Bounds on the width of the lowest band of a planar rotor in the potential 2 cos φ − 5 cos 4φ

A planar rotor has H = (n − g)² + V in units of its rotational constant, with V = 2 cos φ − 5 cos 4φ and n = −i d/dφ on functions of period 2π. A flux of g quanta threads its ring. Bound the width of the lowest band, Δ, which is the ground energy at g = ½ minus that at g = 0.

Bounds, including derived ones, are rounded outwards (lower ones down, upper ones up). The relative width of Δ's interval comes from the printed numbers.

Gauging g away makes ψ periodic at g = 0 and antiperiodic at g = ½. Let E₀ be the lowest periodic level, and E₊ and E₋ the lowest even and odd antiperiodic ones, so that Δ = min(E₊, E₋) − E₀. In z = cos φ, V = −40z⁴ + 40z² + 2z − 5. Each of these states has the sign of a known function G, so μₜ = ∫zᵗ Gψ dφ are moments of a positive measure (Handy and Bessis). Write (H − E)Gh = GR, with primes for d/dz. Then ∫GRψ = 0 for h = zᵗ is their recursion, and their Hankel minors are nonnegative.
For E₀, with G = 1 and μ₀ = 1:
  R = (z² − 1)h″ + zh′ + (−40z⁴ + 40z² + 2z − 5 − E)h
  −40μₜ₊₄ + 40μₜ₊₂ + 2μₜ₊₁ + [(t² − 5) − E]μₜ − t(t − 1)μₜ₋₂ = 0
  μ₄ = −0.125 − 0.025E + 0.05μ₁ + μ₂
  μ₅ = −0.1μ₁ − 0.025Eμ₁ + 0.05μ₂ + μ₃
  μ₆ = −0.175 − 0.025E + 0.05μ₁ + 0.975μ₂ − 0.025Eμ₂ + 0.05μ₃
  μ₂μ₄ − μ₃² = −0.125μ₂ − 0.025Eμ₂ + 0.05μ₁μ₂ + μ₂² − μ₃² ≥ 0
For E₊, with G = cos(φ/2) and μ₀ = 1:
  R = (z² − 1)h″ + (2z − 1)h′ + (−40z⁴ + 40z² + 2z − 4.75 − E)h
  −40μₜ₊₄ + 40μₜ₊₂ + 2μₜ₊₁ + [0.25(4t² + 4t − 19) − E]μₜ − tμₜ₋₁ − t(t − 1)μₜ₋₂ = 0
  μ₄ = (−19 − 4E + 8μ₁ + 160μ₂)/160
  μ₅ = (−4 − 11μ₁ − 4Eμ₁ + 8μ₂ + 160μ₃)/160
  μ₆ = (−27 − 4E + 165μ₂ − 4Eμ₂ + 8μ₃)/160
  μ₂μ₄ − μ₃² = (−19μ₂ − 4Eμ₂ + 8μ₁μ₂ + 160μ₂² − 160μ₃²)/160 ≥ 0
For E₋, with G = sin(φ/2) and μ₀ = 1:
  R = (z² − 1)h″ + (2z + 1)h′ + (−40z⁴ + 40z² + 2z − 4.75 − E)h
  −40μₜ₊₄ + 40μₜ₊₂ + 2μₜ₊₁ + [0.25(4t² + 4t − 19) − E]μₜ + tμₜ₋₁ − t(t − 1)μₜ₋₂ = 0
  μ₄ = (−19 − 4E + 8μ₁ + 160μ₂)/160
  μ₅ = (4 − 11μ₁ − 4Eμ₁ + 8μ₂ + 160μ₃)/160
  μ₆ = (−27 − 4E + 16μ₁ + 165μ₂ − 4Eμ₂ + 8μ₃)/160
  μ₂μ₄ − μ₃² = (−19μ₂ − 4Eμ₂ + 8μ₁μ₂ + 160μ₂² − 160μ₃²)/160 ≥ 0

An h with R > 0 contradicts this, and so excludes E. For G = 1 and E = −1.7,
  h = −z⁸ + z⁷ + z⁶ − z⁴ + 0.2z² + 0.55z − 0.24
  h′ = −8z⁷ + 7z⁶ + 6z⁵ − 4z³ + 0.4z + 0.55
  h″ = −56z⁶ + 42z⁵ + 30z⁴ − 12z² + 0.4
  R = 40z¹² − 40z¹¹ − 80z¹⁰ + 38z⁹ + 21.3z⁸ + 47.7z⁷ + 40.7z⁶ − 66z⁵ − 25.1z⁴ + 22.4z³ + 3.64z² − 1.745z + 0.392
R is positive for −1 < z < 1, with minimum 0.0084 at z ≈ −0.954. Here h changes sign at z ≈ 0.416. Kept only where h < 0, so that hR < 0, the test function is a trial state of energy below E, so E₀ < −1.7.
For G = sin(φ/2) and E = −2.1,
  h = z⁸ − 1.4z⁶ − 0.2z⁵ + 1.5z⁴ − 0.1z³ − 0.77z² − 0.065z + 0.4713
  h′ = 8z⁷ − 8.4z⁵ − z⁴ + 6z³ − 0.3z² − 1.54z − 0.065
  h″ = 56z⁶ − 42z⁴ − 4z³ + 18z² − 0.6z − 1.54
  R = −40z¹² + 96z¹⁰ + 10z⁹ − 46.65z⁸ + 1.2z⁷ − 20.69z⁶ − 12.27z⁵ + 17.173z⁴ + 4.925z³ − 2.1575z² + 0.04485z + 0.226055
R is positive for −1 < z < 1, with minimum 0.0012 at z ≈ −0.873. As h > 0 too, the local energy E + R/h exceeds E, and E₋ > −2.1 (Barta).
The table has the best bounds found as more moments are used, each with an exactly checked h. Diagonalization guides the search for E.

moments up to | E₀ | E₊ | E₋ | Δ | seconds
z⁴ | [−7.02, 6.49] | [−6.78, 6.69] | [−6.78, 6.73] | ≤ 13.8 | 0.09
z⁶ | [−6.15, 4.03] | [−4.42, 5.32] | [−5.41, 3.95] | ≤ 10.1 | 0.09
z⁸ | [−3.21, 1.06] | [−1.28, 1.41] | [−3.00, 0.03] | ≤ 3.24 | 0.1
z¹⁰ | [−2.68, −1.08] | [−0.74, 0.48] | [−2.51, −1.36] | ≤ 1.32 | 0.1
z¹² | [−2.14, −1.81] | [−0.28, −0.003] | [−2.08, −1.89] | ≤ 0.25 | 0.1
z¹⁶ | [−2.0000, −1.9911] | [−0.1435, −0.1361] | [−1.9956, −1.9913] | ≤ 0.0087 | 0.2
z²⁰ | [−1.99563, −1.99549] | [−0.13968, −0.139581] | [−1.993569, −1.993515] | [0.001921, 0.002115] | 0.3
z²⁴ | [−1.9955613, −1.9955602] | [−0.13962857, −0.13962778] | [−1.99354328, −1.99354286] | [0.00201692, 0.00201844] | 0.5

The last interval for Δ has a width of 7.5×10⁻⁴ times its midpoint. At g = ½ the ground state is odd about φ = 0 in this gauge, and the first excitation energy lies in [1.85391429, 1.85391550].

The same method gives Δ as the moment of inertia is scaled, with V and the unit of energy kept. The factor 3 was not tried, as diagonalization gives too small a Δ there.

factor | Δ
0.5 | [0.051454, 0.051477]
1 | [0.00201692, 0.00201844]
2 | [0.00000534035, 0.00000534122]